Charge transfer with four strictly correlated electrons on 7 sites of a simple cubic lattice

A finite lattice model has four electrons, at most two per site. The sites are A (0,0,0), B (0,1,0), C (0,0,1), D (3,0,0), E (2,1,0), F (2,0,1), G (3,1,1). The Coulomb pair energy 120/r is rounded to w = 120, 85, 60, 54, 49, 40, 38, 36 at squared distances r² = 1, 2, 4, 5, 6, 9, 10, 11. A pair on one site has w = 180. For 0 ≤ x ≤ 1 the mean occupations are ρ = A 0.3, B 1.5 − x, C x, D 0.1 + x, E 0.4, F 0.3, G 1.4 − x. A plan is a mixture of configurations (lists of occupied sites) with these means, and V(x) is the least mean repulsion of any plan.

The pair energies are
    A   B   C   D   E   F   G
A 180 120 120  40  54  54  36
B     180  85  38  60  49  38
C         180  38  49  60  38
D             180  85  85  85
E                 180  85  85
F                     180  85
G                         180

Lower bounds. For a potential u on the sites, let c be the least of repulsion minus summed u over the 161 configurations. Averaging over a plan gives V(x) ≥ c + Σ u_i ρ_i(x), a line of slope u_C + u_D − u_B − u_G. Each u below is optimal at the stated x, and a configuration that attains c is in brackets.
1. At x = 0, u = (38, 102, 0, 25, 65, 47, 120) has c = 393 − 325 = 68 (ABEG) and Σuρ = 375 − 197x, so V ≥ 443 − 197x.
2. At x = 1, u = (35, 0, 34, 113, 47, 51, 18) has c = 386 − 229 = 157 (ACDE) and Σuρ = 81.1 + 129x, so V ≥ 238.1 + 129x.
3. Lines 1 and 2 cross at x ≈ 0.63, where u = (35, 38, 0, 22, 55, 47, 22) has c = 357 − 117 = 240 (ABDG) and Σuρ = 136.6 − 38x, so V ≥ 376.6 − 38x.
4. Lines 1 and 3 cross at x ≈ 0.42, where u = (35, 92, 0, 22, 55, 47, 22) has c = 357 − 171 = 186 (ABDG) and Σuρ = 217.6 − 92x, so V ≥ 403.6 − 92x.
5. Lines 2 and 3 cross at x ≈ 0.83, where u = (31, 0, 30, 18, 47, 47, 14) has c = 386 − 126 = 260 (ACDE) and Σuρ = 63.6 + 34x, so V ≥ 323.6 + 34x.
6. Lines 1 and 4 cross at x ≈ 0.38, where u = (35, 95, 0, 25, 58, 47, 116) has c = 357 − 271 = 86 (ABDG) and Σuρ = 355.2 − 186x, so V ≥ 441.2 − 186x.
7. Lines 3 and 5 cross at x ≈ 0.74, where u = (47, 16, 16, 4, 33, 33, 0) has c = 386 − 100 = 286 (ABDF) and Σuρ = 61.6 + 4x, so V ≥ 347.6 + 4x.
8. Lines 1 and 6 cross at x ≈ 0.16, where u = (38, 98, 0, 25, 61, 47, 116) has c = 357 − 277 = 80 (ABDG) and Σuρ = 361.8 − 189x, so V ≥ 441.8 − 189x.
9. Lines 3 and 7 cross at x ≈ 0.69, where u = (35, 34, 0, 22, 51, 47, 18) has c = 386 − 138 = 248 (ABDF) and Σuρ = 123.4 − 30x, so V ≥ 371.4 − 30x.

Upper bounds. At both ends, and wherever the highest line changes, a plan attains it:
x = 0: 0.3 BBGG + 0.2 ABEG + 0.2 BEFG + 0.1 ABGG + 0.1 BBDG + 0.1 BBFG costs 0.3·512 + 0.2·393 + 0.2·402 + 0.1·448 + 0.1·417 + 0.1·439 = 443.
Lines 1 and 8, x = 1.2/8 = 0.15: 0.25 ABGG + 0.25 BBDG + 0.2 BEFG + 0.15 BCEG + 0.1 BBFG + 0.05 ABEG costs 0.25·448 + 0.25·417 + 0.2·402 + 0.15·355 + 0.1·439 + 0.05·393 = 413.45.
Lines 8 and 6, x = 0.6/3 = 0.2: 0.2 ABGG + 0.2 BBDG + 0.2 BCEG + 0.2 BEFG + 0.1 ABDG + 0.1 BBFG costs 0.2·448 + 0.2·417 + 0.2·355 + 0.2·402 + 0.1·357 + 0.1·439 = 404.
Lines 6 and 4, x = 37.6/94 = 0.4: 0.3 ABDG + 0.2 BCDG + 0.2 BCEG + 0.2 BEFG + 0.1 BBFG costs 0.3·357 + 0.2·322 + 0.2·355 + 0.2·402 + 0.1·439 = 366.8.
Lines 4 and 3, x = 27/54 = 0.5: 0.3 BCDG + 0.2 ABDG + 0.2 BCEG + 0.1 ABFG + 0.1 BDEF + 0.1 BEFG costs 0.3·322 + 0.2·357 + 0.2·355 + 0.1·382 + 0.1·402 + 0.1·402 = 357.6.
Lines 3 and 9, x = 5.2/8 = 0.65: 0.45 BCDG + 0.2 BCDE + 0.15 AEFG + 0.1 ABFG + 0.05 ABDG + 0.05 BDEF costs 0.45·322 + 0.2·355 + 0.15·399 + 0.1·382 + 0.05·357 + 0.05·402 = 351.9.
Lines 9 and 7, x = 23.8/34 = 0.7: 0.5 BCDG + 0.2 BCDE + 0.1 ABFG + 0.1 ADEF + 0.1 AEFG costs 0.5·322 + 0.2·355 + 0.1·382 + 0.1·403 + 0.1·399 = 350.4.
Lines 7 and 5, x = 24/30 = 0.8: 0.5 BCDG + 0.2 ADEF + 0.1 ACEG + 0.1 BCDE + 0.1 BCDF costs 0.5·322 + 0.2·403 + 0.1·382 + 0.1·355 + 0.1·355 = 350.8.
Lines 5 and 2, x = 85.5/95 = 0.9: 0.5 BCDG + 0.2 ACDE + 0.1 ADEF + 0.1 BCDF + 0.1 CDEF costs 0.5·322 + 0.2·386 + 0.1·403 + 0.1·355 + 0.1·402 = 354.2.
x = 1: 0.3 BCDG + 0.2 ACDE + 0.2 CDEF + 0.1 ACDG + 0.1 BCDD + 0.1 BCDF costs 0.3·322 + 0.2·386 + 0.2·402 + 0.1·357 + 0.1·417 + 0.1·355 = 367.1.
Mixing neighbouring plans attains it in between, so V is exact throughout. Its greatest sag below its end-to-end chord is 47.45, and relative to that the largest gap was 71% with 2 lines, 14% with 3 or 4, 4.9% with 5, 4.0% with 6 and 0.68% with 7 or 8.

At a kink two potentials are optimal, so their difference stops a combination of counts n from fluctuating:
x | slope | in every optimal plan
0.15 | −197 → −189 | n(BEG) = 3
0.2 | −189 → −186 | n(ABE) = 2
0.4 | −186 → −92 | 3n(ACF) − 91n(G) = −88
0.5 | −92 → −38 | n(B) = 1
0.65 | −38 → −30 | n(BEG) = 2
0.7 | −30 → 4 | 17n(C) + 15n(A) + 2n(F) = 17, and also n(AC) = 1
0.8 | 4 → 34 | n(AB) = 1
0.9 | 34 → 129 | 91n(D) − 4n(BE) = 87
For any bias b between 34 and 129, V(x) − bx is least at x = 0.9.